A donor in a parabolic wire and a parallel magnetic field

The confinement has ω_x = 0.1 and ω_y = 0.25, and B = 1 lies along z. In effective atomic units and without spin, H = ½(p + A)² + 0.005x² + 0.03125y² − 1/r, with A = (−(5/7)y, (2/7)x, 0). Enclose E, the lowest level with even parity under (x, y) → (−x, −y) and even parity under z → −z, in the 3D continuum.

Bounds, including intermediate ones, are rounded outwards (lower ones down, upper ones up). Gaps and percentages come from the printed numbers.

Expanded, H = H₀ − 1/r with H₀ = ½p² + (449/9800)x² + (449/1568)y² + (2/7)x p_y − (5/7)y p_x. Its normal modes have Ω⁴ − 1.0725Ω² + 0.000625 = 0, or Ω = 0.024147 and 1.0353, and motion along z is free. So its spectrum in the sector starts at E₀ ≈ 0.5297.

By the diamagnetic inequality, 0.465(p + A)² − 1/r ≥ −0.5/0.93. The rest of H is at least 0.0580, so E ≥ −0.4797. Giving 0.05p² to the attraction puts its level n = 1 at −0.5/0.1. Then H₀ − 0.05p² has Ω⁴ − 1.006Ω² + 4.376e-6 = 0, or Ω = 0.002086 and 1.003, so it's at least 0.5025. Together, E ≥ −4.4975. From above, the trial function e^(−λr) with nℓ, m = 1s, 0 has ⟨H⟩ ≈ 0.5λ² − λ + 0.3322/λ², and λ = 1.3 gives E ≤ −0.2584.

To prove E ≥ ε, show that H − ε has no negative eigenvalue. For a share t of the kinetic energy, write H − ε = [t(p² + λ²)/2 − 1/r] + W. The bracket is diagonal in the Sturmians, which are Coulomb functions with the common exponent λ and ⟨1/r⟩ = 1. Its entries are tλn − 1, with n = radial nodes + ℓ + 1, so only the first few are negative. If W ≥ 0, then W ≥ WP(PWP)⁻¹PW for any projector P (Aronszajn), and with P on a few Sturmians that leaves a finite matrix. For one function φ, with w = ⟨s, Wφ⟩ on each Sturmian s, the determinant changes sign, so that one negative eigenvalue is lifted, if ⟨φ, Wφ⟩ + Σw²/(tλn − 1) < 0. Sturmians left out of a table have w = 0.

Take t = 0.104, λ = 6 and ε = −1.4. Then H₀ − 0.052p² has Ω⁴ − 1.0034Ω² + 1.3818e-6 = 0, or Ω = 0.0011735 and 1.0017, so it's at least 0.50143. That is at least ε + tλ²/2 = 0.472, so W ≥ 0. For the single Sturmian φ with nℓ, m = 1s, 0,
  Wφ = [5.376/r − 16.6 + (449/9800)x² + (449/1568)y² + (2/7)x p_y − (5/7)y p_x]φ.
The table has each operator's element between s and φ at λ = 1. By scaling, w is their sum with the weights −16.6/6 ≈ −2.7667, (449/9800)/6³ ≈ 2.1211e-4, (449/1568)/6³ ≈ 0.0013257, (2/7)/6 ≈ 0.047619 and (−5/7)/6 ≈ −0.11905, plus 5.376 for s = φ.
s (nℓ, m) | overlap | x² | y² | x p_y | y p_x | w | tλn − 1 | w²/(tλn − 1)
1s, 0 | 1 | 1 | 1 | 0 | 0 | 2.611 | −0.376 | −18.13
2s, 0 | −√2/2 | −3√2/2 | −3√2/2 | 0 | 0 | 1.953 | 0.248 | 15.38
3s, 0 | 0 | √3 | √3 | 0 | 0 | 0.002664 | 0.872 | 8.1e-6
3d, 2 | 0 | 3/2 | −3/2 | 1/2 | 1/2 | −0.03739 | 0.872 | 0.0016
3d, 0 | 0 | −√6/2 | −√6/2 | 0 | 0 | −0.001883 | 0.872 | 4.1e-6
3d, −2 | 0 | 3/2 | −3/2 | −1/2 | −1/2 | 0.03405 | 0.872 | 0.0013
4s, 0 | 0 | −1/2 | −1/2 | 0 | 0 | −7.689e-4 | 1.496 | 4.0e-7
4d, 2 | 0 | −√6/4 | √6/4 | 0 | 0 | 6.819e-4 | 1.496 | 3.1e-7
4d, 0 | 0 | 1/2 | 1/2 | 0 | 0 | 7.689e-4 | 1.496 | 4.0e-7
4d, −2 | 0 | −√6/4 | √6/4 | 0 | 0 | 6.819e-4 | 1.496 | 3.1e-7
The last column and ⟨φ, Wφ⟩ = 2.611 add up to −0.14 < 0. That lifts the bracket's only negative entry, so E ≥ −1.4.

Now P takes all Sturmians with n ≤ N. The upper bound is Rayleigh–Ritz's in the same shells, with its own λ, and both are checked in interval arithmetic.
N | functions | λ | t | lower | upper | gap/binding | seconds, given λ
1 | 1 | 6 | 0.104 | −1.4 | −0.25 | 1.4 | 0.02
2 | 2 | 5 | 0.096 | −0.74 | −0.275 | 0.55 | 0.01
3 | 6 | 4.5 | 0.094 | −0.47 | −0.307 | 0.19 | 0.01
5 | 19 | 2.5 | 0.104 | −0.327 | −0.3117 | 0.018 | 0.02
7 | 44 | 2.5 | 0.1 | −0.31321 | −0.312318 | 0.0011 | 0.02
10 | 110 | 2.5 | 0.1 | −0.312379 | −0.3123584 | 2.4e-5 | 0.04
14 | 280 | 3 | 0.1 | −0.31235992 | −0.31235974 | 2.1e-7 | 0.2
With E₀ ≈ 0.529740503, the binding energy obeys 0.84210024 ≤ E₀ − E ≤ 0.84210043, and relative gaps use its lower end. The earlier lower bounds fall short of the best upper one by 20% (diamagnetic inequality), 497% (shared kinetic energy) and 129% (one-function projection). For a host like ZnSe (mass 0.16, permittivity 9) the energy unit is 53.8 meV, so this level lies about 45.3 meV below E₀ at 74.3 T.

Perturbation theory from −1/2 adds 0.3322 at first order, and −0.3954 (ℓ = 0) and −0.2825 (ℓ = 2) at second order. Its total, −0.846, is below the best lower bound by 63% of the binding energy.

Keeping only the lowest angular momenta, at N = 10 and the same λ, with t searched afresh:
max ℓ | its weight in ψ at N = 14 (uncertified) | lower | upper
0 | 0.97876 | none found | −0.278
2 | 0.02062 | −0.345 | −0.3107
4 | 5.9e-4 | −0.3138 | −0.31226
6 | 2.5e-5 | −0.31247 | −0.312352

The best Ritz function's moments (uncertified), with the first trial's in brackets, are ⟨1/r⟩ ≈ 1.21 (1.30), ⟨x²⟩ ≈ 0.534 (0.592), ⟨y²⟩ ≈ 0.499 (0.592), ⟨z²⟩ ≈ 0.731 (0.592) and ⟨L_z⟩ ≈ 0.00685 (0).

Varying a factor on the confining frequencies:
factor | E₀ | binding at least | at most
0.7 | 0.5148 | 0.83659 | 0.83660
1 | 0.5297 | 0.84210 | 0.84211
1.4 | 0.5568 | 0.85206 | 0.85207

The sector's lowest level of H + gy² is concave in g, and its slope is the mean ⟨y²⟩. So the chords between lower bounds at ±g and E ≤ −0.31235974 enclose that mean.
g | lower at g | lower at −g | mean ≥ | ≤
0.002 | −0.31136444 | −0.31335953 | 0.4976 | 0.4999
0.0001 | −0.31231005 | −0.31240980 | 0.4969 | 0.5006
0.00002 | −0.31234994 | −0.31236989 | 0.490 | 0.508